Weighted clusters for the spin-1 Heisenberg model on the ruby lattice, J = (1, 0.4)

Spins 1 sit on the infinite ruby lattice (3.4.6.4). Its 2D cell has six sites (A1 to A6), and A4(0,1) is A4 shifted by (0,1) cells. Each cell's twelve bonds form two symmetry classes:
class 1, J₁ = 1: A1–A3, A1–A6, A2–A4, A2–A5, A3–A6, A4–A5 (making triangles)
class 2, J₂ = 0.4: A1–A2, A1–A4(0,1), A2–A3(−1,0), A3–A5(0,1), A4–A6(−1,0), A5–A6 (making hexagons)
H = Σ J Sᵢ·Sⱼ counts each bond once, with ħ = 1. Bound the ground-state energy per site, e.

Bounds are rounded outwards (lower ones down, upper ones up), and a tiny safety margin can shift even round values. Unless stated otherwise, gaps and percentages come from the printed numbers.

Let c₁, c₂ be the means of ⟨S·S⟩ over each class. Then e = c₁ + 0.4 c₂. Adding angular momenta shows 2c₂ ≥ −3 on a two-arm star (A1, A2, A4(0,1)) and 3c₁ ≥ −3 on a triangle (A1, A3, A6). Multiplying by 0.2 and 1/3 and summing gives e ≥ −1.6000.

Any state bounds e from above. These repeat a unit along the given cell vectors, perhaps with commuting or disjoint gates on top, so that interval arithmetic can evaluate them on the infinite lattice.
optimized unit | repeated by | e ≤
18 unentangled spins | (1,1) (1,−2) | −0.9 + 10⁻⁶
18 spins with 36 commuting gates exp(−iθSᶻSᶻ), one a bond, in local axes | (1,1) (1,−2) | −1.0910
two 9-site clusters | (1,1) (1,−2) | −1.1128
two 9-site clusters joined by six 3-site gates | (1,1) (1,−2) | −1.1386

For Anderson's cluster bound, spread one cell's total couplings, 6 for c₁ and 2.4 for c₂, over the matching terms in a cluster, to make an operator W. Averaged over its symmetry copies, ⟨W⟩ = 6e in the ground state, so e ≥ λ/6 for its lowest eigenvalue λ. The weights can be tuned, and other terms added with weights that cancel over equivalent places, since neither changes that average. These are five of 33 clusters tried with tuned weights, each the best trade-off of bound and simplicity in its size range, except IV, picked as a weaker contrast:
I, A1 with its four neighbours: A1, A3, A6, A2, A4(0,1)
II, a square with two of its six neighbours: A1, A2, A5, A6, A3, A4
III, A1 with two of its four neighbours and five further sites: A1, A3, A6, A2(1,0), A4(1,0), A5(1,0), A5, A5(0,1)
IV, a square with four of its six neighbours: A1, A2, A5, A6, A3(−1,0), A3(0,−1), A4(1,0), A4(0,1)
V, A1 with its four neighbours and five further sites: A1, A3, A6, A2(1,0), A4(1,0), A5(1,0), A2, A4(0,1), A5, A5(0,1)

The table has certified lower bounds on e, with the number of free weights in brackets. The gap is from a row's best bound to the best trial state's energy, relative to that energy's magnitude, 1.1386.
cluster | sites | bonds by class | equal weights | tuned weights | added pair terms | added four-site terms | gap | seconds
I | 5 | 3+2 | −1.3259 | −1.2999 (1) | −1.2536 (2) | none free | 10% | 0.2
II | 6 | 6+2 | −1.3813 | −1.3623 (1) | −1.3582 (2) | none free | 19% | 0.4
III | 8 | 6+4 | −1.2875 | −1.2496 (4) | −1.2402 (14) | −1.2386 (28) | 8.8% | 2
IV | 8 | 2+6 | −2.1324 | −2.1219 (1) | −2.1219 (2) | none free | 86% | 0.6
V | 10 | 8+6 | −1.4619 | −1.2314 (6) | −1.2203 (30) | not run | 7.2% | 25
On V, tuned weights close 71% of the gap from −1.4619 and added pair terms 3.4%. The 5 sites of I beat the 8 of IV by 0.8683.

Number the sites of V from 1 to 10. Each row's terms share its weight evenly.
for | terms | equal weight | mean in a ground state of that W | tuned weight
c₁ | 1–2, 1–3 | 1.5 | −0.795 | 3.38
c₁ | 2–3 | 0.75 | −0.733 | 1.69
c₁ | 4–5 | 0.75 | −0.647 | 0.3
c₁ | 4–6, 5–6 | 1.5 | −1.030 | 0.58
c₁ | 7–9, 8–10 | 1.5 | −1.742 | 0.05
c₂ | 1–7, 1–8 | 0.8 | −0.995 | 0.76
c₂ | 2–4, 3–5 | 0.8 | −0.999 | 0.98
c₂ | 2–10, 3–9 | 0.8 | −0.990 | 0.66
Equal weights let c₁ be −1.742 on 7–9 but −0.647 on the equivalent 4–5. Tuning gives these two terms the weights 0.025 and 0.30, and both means become −0.791 in a mixture of the tuned W's lowest states. For total Sᶻ = 0, 1, 2, 3, 4, W's lowest levels are −7.3908, −7.3883, −7.2684, −7.0872, −6.8186, and no other sector goes below the least of them. With these rounded weights, interval Cholesky factorization proves W ≥ −7.3908, so e ≥ −1.2318. The table's −1.2314 comes from a separate certificate, with the weights tuned to seven decimals.

That optimum still tells apart operators that the lattice makes equivalent. Added terms equalize the sets (a), (b) and (c) in turn, each the best of up to four tried, using eight of the 24 further free weights.
set | added terms | mean just before its turn | weight
(a) | (S·S)² on 1–2, 1–3 | 1.464 | −0.12
(a) | (S·S)² on 2–3 | 1.470 | −0.02
(a) | (S·S)² on 4–5 | 1.534 | 0.03
(a) | (S·S)² on 4–6, 5–6 | 1.384 | −0.11
(a) | (S·S)² on 7–9, 8–10 | 1.686 | 0.22
(b) | S·S on 1–4, 1–5 | 0.403 | 0.2
(b) | S·S on 2–6, 3–6 | 0.386 | −0.29
(b) | S·S on 2–7, 3–8 | 0.409 | 0.31
(b) | S·S on 2–9, 3–10 | 0.457 | −0.22
(c) | S·S on 4–7, 5–8 | −0.468 | 0.15
(c) | S·S on 9–10 | −0.648 | −0.15
The eight earlier weights are now 3.23, 1.54, 0.43, 0.69, 0.11, 0.9, 0.93, 0.57. With this rounding, W ≥ −7.3436, so e ≥ −1.2240, a gain of 0.0078. With unrounded weights, the three steps bring 51.6%, 16.6% and 31.8% of the gain. The table's −1.2203 comes from a separate certificate, with all 30 free weights tuned to seven decimals.

The best lower bound is the table's entry for V with added pair terms, whose certificate isn't printed. So −1.2203 ≤ e ≤ −1.1386, which is 0.2386 to 0.3203 below the unentangled state's −0.9. Diagonalizing 12 sites with periods (1,0) (1,−2) gives an uncertified −1.1346, which the upper bound rules out for the infinite lattice.
uncertified mean | optimum of cluster V | best trial state | difference × coefficient in e
c₁ | −0.7738 | −0.7706 | 0.0032
c₂ | −1.1162 | −0.9202 | 0.0784
The last column adds up to 0.0816, which differs from cluster V's gap of 0.0817 owing to rounding.

Retuning cluster III, without added terms, at other values of J₂ gives these bounds, beside its uncertified means:
J₂ | e ≥ | c₁ | c₂
−0.2 | −1.0565 | −0.95 | 0.54
0 | −1.0001 | −1.00 | 0.00
0.2 | −1.0684 | −0.93 | −0.69
0.6 | −1.4894 | −0.73 | −1.26
0.8 | −1.7487 | −0.69 | −1.32
1.2 | −2.2917 | −0.63 | −1.39
Used as a trial state at another J₂, the original ground state has energy e + (c₂)(J₂ − 0.4), which can't be below that row's bound. Since e ≤ −1.1386, J₂ = 1.2 gives c₂ ≥ (−2.2917 + 1.1386)/0.8 ≥ −1.442 and J₂ = 0.2 gives c₂ ≤ (−1.0684 + 1.1386)/(−0.2) ≤ −0.351.